Barta and Temple with polynomials for a Coulomb potential in a ball

(a) A particle in the unit ball, with ψ = 0 on the boundary, has H = −∇² + V with V = 1/r (ħ²/2m = 1). E₀ is its lowest energy with angular momentum ℓ = 1. Enclose E₀.
(b) As in (a), with V = 3/r.
(c) As in (a), with V = 4/r.

Bounds are rounded outwards (lower ones down, upper ones up), the second level without V is rounded down, and energy variances are rounded up. Gaps and percentages come from the rounded numbers as printed.

(a) Writing ψ = rYf(r), with Y a spherical harmonic, makes f a radial function in 5 dimensions, with ∇²f = f″ + 4f′/r and weight r⁴.

If f > 0 inside, Barta's inequality gives E₀ ≥ inf U, where U = Hf/f.

For f = (1 − r)(1 − r/2) = 1 − 3r/2 + r²/2, Hf = 7/r − 13/2 + r/2, and
  r(2 − r)(1 − r)(U − 155/8) = 14 − 207r/4 + 473r²/8 − 155r³/8 = (r − 2/3)²(4367/192 − 155r/8) + (675/64)(r − 82/135)² ≥ 0
so E₀ ≥ 155/8 = 19.375.

For f = (1 − r)(1 + r − 5r²/4) = 1 − 9r²/4 + 5r³/4, Hf = 1/r + 45/2 − 99r/4 + 5r²/4, and
  r(4 + 4r − 5r²)(U − 167/8) = 4 + 21r/2 − 177r²/2 + 835r³/8 = (r − 1/2)²(127/8 + 835r/8) + 1/32 + 9r/32 ≥ 0
so E₀ ≥ 167/8 = 20.875.

Without V the second level of this sector is j² > 59, with j the second zero of the Bessel function of order 3/2. As
  r(V − 1) = 1 − r ≥ 0
H's second level is E₁ ≥ 59 + 1 = 60 = ρ. If E₁ ≥ ρ, then (H − E₀)(H − ρ) ≥ 0, so a state of mean energy η < ρ and variance σ² gives Temple's bounds η − σ²/(ρ − η) ≤ E₀ ≤ η.

For f = 1 − 7r²/3 + 4r³/3, (H − 22)f = 1/r + 4/3 − 79r/3 + 158r²/3 − 88r³/3. Averaging over the normalized measure, ⟨rⁿ⟩ = 5/(n + 5). Then
  ‖f‖² = ⟨1 − 14r²/3 + 8r³/3 + 49r⁴/9 − 56r⁵/9 + 16r⁶/9⟩ = 1 − 10/3 + 5/3 + 245/81 − 28/9 + 80/99 = 49/891
  (f, (H − 22)f) = ⟨1/r + 4/3 − 86r/3 + 458r²/9 + 305r³/9 − 158r⁴ + 416r⁵/3 − 352r⁶/9⟩ = 5/4 + 4/3 − 215/9 + 2290/63 + 1525/72 − 790/9 + 208/3 − 160/9 = 1/504
  ‖(H − 22)f‖² = ⟨1/r² + 8/(3r) − 458/9 + 316r/9 + 6977r²/9 − 2852r³ + 12956r⁴/3 − 27808r⁵/9 + 7744r⁶/9⟩ = 5/3 + 10/3 − 458/9 + 790/27 + 34885/63 − 3565/2 + 64780/27 − 13904/9 + 3520/9 = 31/378
so η = 22 + (1/504)/(49/891) = 60467/2744 and σ² = (31/378)/(49/891) − (99/2744)² < 1.49. Thus E₀ ≥ 60467/2744 − 1.49/(60 − 60467/2744) > 21.9968.

So 21.9968 ≤ E₀ ≤ 22.0361, a gap of 0.19% of the kinetic energy (20.2). Numerically (uncertified) E₀ ≈ 22.03154. On the same scale the lower bounds 19.3750, 20.8750 and 21.9968 miss it by 13%, 5.7% and 0.17%, and the upper by 0.023%.

(b) For f = (1 − r)(1 − r/2) = 1 − 3r/2 + r²/2, Hf = 9/r − 19/2 + 3r/2, and
  r(2 − r)(1 − r)(U − 45/2) = 18 − 64r + 141r²/2 − 45r³/2 = (r − 2/3)²(81/2 − 45r/2) ≥ 0
so E₀ ≥ 45/2 = 22.5.

For f = (1 − r)(1 + 3r/2 − 13r²/8) = 1 + r/2 − 25r²/8 + 13r³/8, Hf = 1/r + 131/4 − 309r/8 + 39r²/8, and
  r(8 + 12r − 13r²)(U − 123/5) = 8 + 366r/5 − 1671r²/5 + 1599r³/5 = (1599/5)r(r − 11/20)² + (879/50)(r − 2/3)² + (14/75 − 199r/2000) ≥ 0
so E₀ ≥ 123/5 = 24.6.

As
  r(V − 3) = 3 − 3r = 3(1 − r) ≥ 0
H's second level is E₁ ≥ 59 + 3 = 62 = ρ.

For f = 1 + r − 4r² + 2r³, (H − 26)f = −1/r + 17 − 74r + 110r² − 52r³. Averaging over the normalized measure, ⟨rⁿ⟩ = 5/(n + 5). Then
  ‖f‖² = ⟨1 + 2r − 7r² − 4r³ + 20r⁴ − 16r⁵ + 4r⁶⟩ = 1 + 5/3 − 5 − 5/2 + 100/9 − 8 + 20/11 = 19/198
  (f, (H − 26)f) = ⟨−1/r + 16 − 53r − 34r² + 388r³ − 640r⁴ + 428r⁵ − 104r⁶⟩ = −5/4 + 16 − 265/6 − 170/7 + 485/2 − 3200/9 + 214 − 520/11 = −85/2772
  ‖(H − 26)f‖² = ⟨1/r² − 34/r + 437 − 2736r + 9320r² − 18048r³ + 19796r⁴ − 11440r⁵ + 2704r⁶⟩ = 5/3 − 85/2 + 437 − 2280 + 46600/7 − 11280 + 98980/9 − 5720 + 13520/11 = 247/1386
so η = 26 + (−85/2772)/(19/198) = 6831/266 and σ² = (247/1386)/(19/198) − (85/266)² < 1.76. Thus E₀ ≥ 6831/266 − 1.76/(62 − 6831/266) > 25.631.

So 25.631 ≤ E₀ ≤ 25.681, a gap of 0.25% of the kinetic energy (20.3). Numerically (uncertified) E₀ ≈ 25.6567. On the same scale the lower bounds 22.500, 24.600 and 25.631 miss it by 16%, 5.2% and 0.13%, and the upper by 0.12%.

(c) For f = (1 − r)(1 − r/2) = 1 − 3r/2 + r²/2, Hf = 10/r − 11 + 2r, and
  r(2 − r)(1 − r)(U − 71/3) = 20 − 208r/3 + 75r² − 71r³/3 = (r − 2/3)²(373/9 − 71r/3) + 2(r − 8/9)² ≥ 0
so E₀ ≥ 71/3 > 23.666.

For f = (1 − r)(1 + 2r − 2r²) = 1 + r − 4r² + 2r³, Hf = 44 − 52r + 8r², and
  (1 + 2r − 2r²)(U − 132/5) = 88/5 − 304r/5 + 264r²/5 = (264/5)(r − 19/33)² + 16/165 ≥ 0
so E₀ ≥ 132/5 = 26.4.

As
  r(V − 4) = 4 − 4r = 4(1 − r) ≥ 0
H's second level is E₁ ≥ 59 + 4 = 63 = ρ.

For f = 1 + r − 4r² + 2r³, (H − 27)f = 17 − 79r + 116r² − 54r³. Averaging over the normalized measure, ⟨rⁿ⟩ = 5/(n + 5). Then
  ‖f‖² = ⟨1 + 2r − 7r² − 4r³ + 20r⁴ − 16r⁵ + 4r⁶⟩ = 1 + 5/3 − 5 − 5/2 + 100/9 − 8 + 20/11 = 19/198
  (f, (H − 27)f) = ⟨17 − 62r − 31r² + 412r³ − 676r⁴ + 448r⁵ − 108r⁶⟩ = 17 − 155/3 − 155/7 + 515/2 − 3380/9 + 224 − 540/11 = 61/1386
  ‖(H − 27)f‖² = ⟨289 − 2686r + 10185r² − 20164r³ + 21988r⁴ − 12528r⁵ + 2916r⁶⟩ = 289 − 6715/3 + 7275 − 25205/2 + 109940/9 − 6264 + 14580/11 = 35/198
so η = 27 + (61/1386)/(19/198) = 3652/133 and σ² = (35/198)/(19/198) − (61/133)² < 1.64. Thus E₀ ≥ 3652/133 − 1.64/(63 − 3652/133) > 27.412.

So 27.412 ≤ E₀ ≤ 27.459, a gap of 0.23% of the kinetic energy (20.3). Numerically (uncertified) E₀ ≈ 27.4433. On the same scale the lower bounds 23.666, 26.400 and 27.412 miss it by 19%, 5.1% and 0.15%, and the upper by 0.077%.